The best order of 6 unequal ions in a linear harmonic trap

6 classical particles move on the x axis: 5 of kind A (charge q = 1, trap energy 0.5x²) and 1 of kind B (charge q = 6, trap energy 0.5x²). A pair at distance r adds qq′/r. Find the order in the ground state, and enclose its energy E₀.

Bounds, including the cost of other orders, are rounded outwards (lower ones down, upper ones up), and the closest rival's energy down and its slack up. Percentages come from the printed bounds.

Clusters first. Write each trap energy as kx²/2. The k total 6, so Lagrange's identity bounds the trap energy below by Σ_pairs kk′r²/12, and each pair can be minimized alone.
pair | number | energy | best r | minimum
AA | 10 | (1/12)r² + 1/r | 1.817 | 0.8255
AB | 5 | (1/12)r² + 6/r | 3.302 | 2.7257
So E₀ ≥ 21.88. The sum of a triple's three such pair energies has the minimum (certified as below) AAA 2.7630 (×10), AAB 6.5688 (×10). Each pair lies in 4 triples, and dividing the total by 4 gives E₀ ≥ 23.32. The 15 clusters of 4, divided by 6, give 24.38. The 6 clusters of 5, divided by 4, give 25.22.

In a fixed order each pair energy is convex in x′ − x, so it lies above its tangent at trial positions, a constant force qq′/r². The particles then decouple. With G the net force on one from the others, minimizing kx²/2 − Gx gives E ≥ E_trial − Σ (kx − G)²/(2k) for that whole order. Take AAAAAB at −2.2, −1.3, −0.6, 0.2, 0.9, 3. For each later particle, a row gives the distance, the pair energy and the force on that particle.
A₁ | 0.9, 1.111, 1.235 | 1.6, 0.625, 0.391 | 2.4, 0.417, 0.174 | 3.1, 0.323, 0.104 | 5.2, 1.154, 0.222
A₂ | 0.7, 1.429, 2.041 | 1.5, 0.667, 0.444 | 2.2, 0.455, 0.207 | 4.3, 1.395, 0.324
A₃ | 0.8, 1.25, 1.563 | 1.5, 0.667, 0.444 | 3.6, 1.667, 0.463
A₄ | 0.7, 1.429, 2.041 | 2.8, 2.143, 0.765
A₅ | 2.1, 2.857, 1.361
particle | G | kx | slack
A₁ | −2.126 | −2.2 | 0.0027
A₂ | −1.781 | −1.3 | 0.12
A₃ | −0.038 | −0.6 | 0.16
A₄ | −0.625 | 0.2 | 0.34
A₅ | 1.435 | 0.9 | 0.14
B₆ | 3.135 | 3 | 0.0091
The rows' pair energies sum to 3.63 + 3.946 + 3.584 + 3.572 + 2.857, and the trap adds 8.370. The minimum for AAAAAB is therefore in [25.18, 25.96].

trial for AAAAAB | lower | upper | gap/E₀
equal spacing 1.1 from −2.75, matched to the equilibrium | 1 | 29 | 108%
equilibrium rounded to 0.1 | 25.18 | 25.96 | 3.0%
equilibrium rounded to 0.01 | 25.9065 | 25.9081 | 0.0062%
equilibrium rounded to 0.001 | 25.9079148 | 25.9079213 | 2.5×10⁻⁵%
Measured from the final upper bound, the cluster bounds leave 16%, 10%, 5.9% and 2.7%.

The closest rival, AAAABA, taken at −2.4, −1.5, −0.8, 0, 1.6, 3.1, has the unbalanced forces 0.193, −0.422, 0.562, −0.267, 0.118, −0.183, so it can't go below its energy less its slack, 30.571 − 0.325 = 30.246. Certifying all 3 orders (up to reflection) at their equilibria, in interval arithmetic, took under 0.01 s.
rank | order | spacings | E, at least
1 | AAAAAB | 0.86, 0.76, 0.74, 0.79, 2.10 | 25.9079204
2 | AAAABA | 0.85, 0.75, 0.75, 1.61, 1.46 | 30.54
3 | AAABAA | 0.84, 0.76, 1.45, 1.40, 0.84 | 32.49
The first equilibrium's energy is at most 25.9079205. So 25.9079204 ≤ E₀ ≤ 25.9079205, and the ground state is AAAAAB. Any inequivalent order costs at least 4.6 more, about 18% of E₀.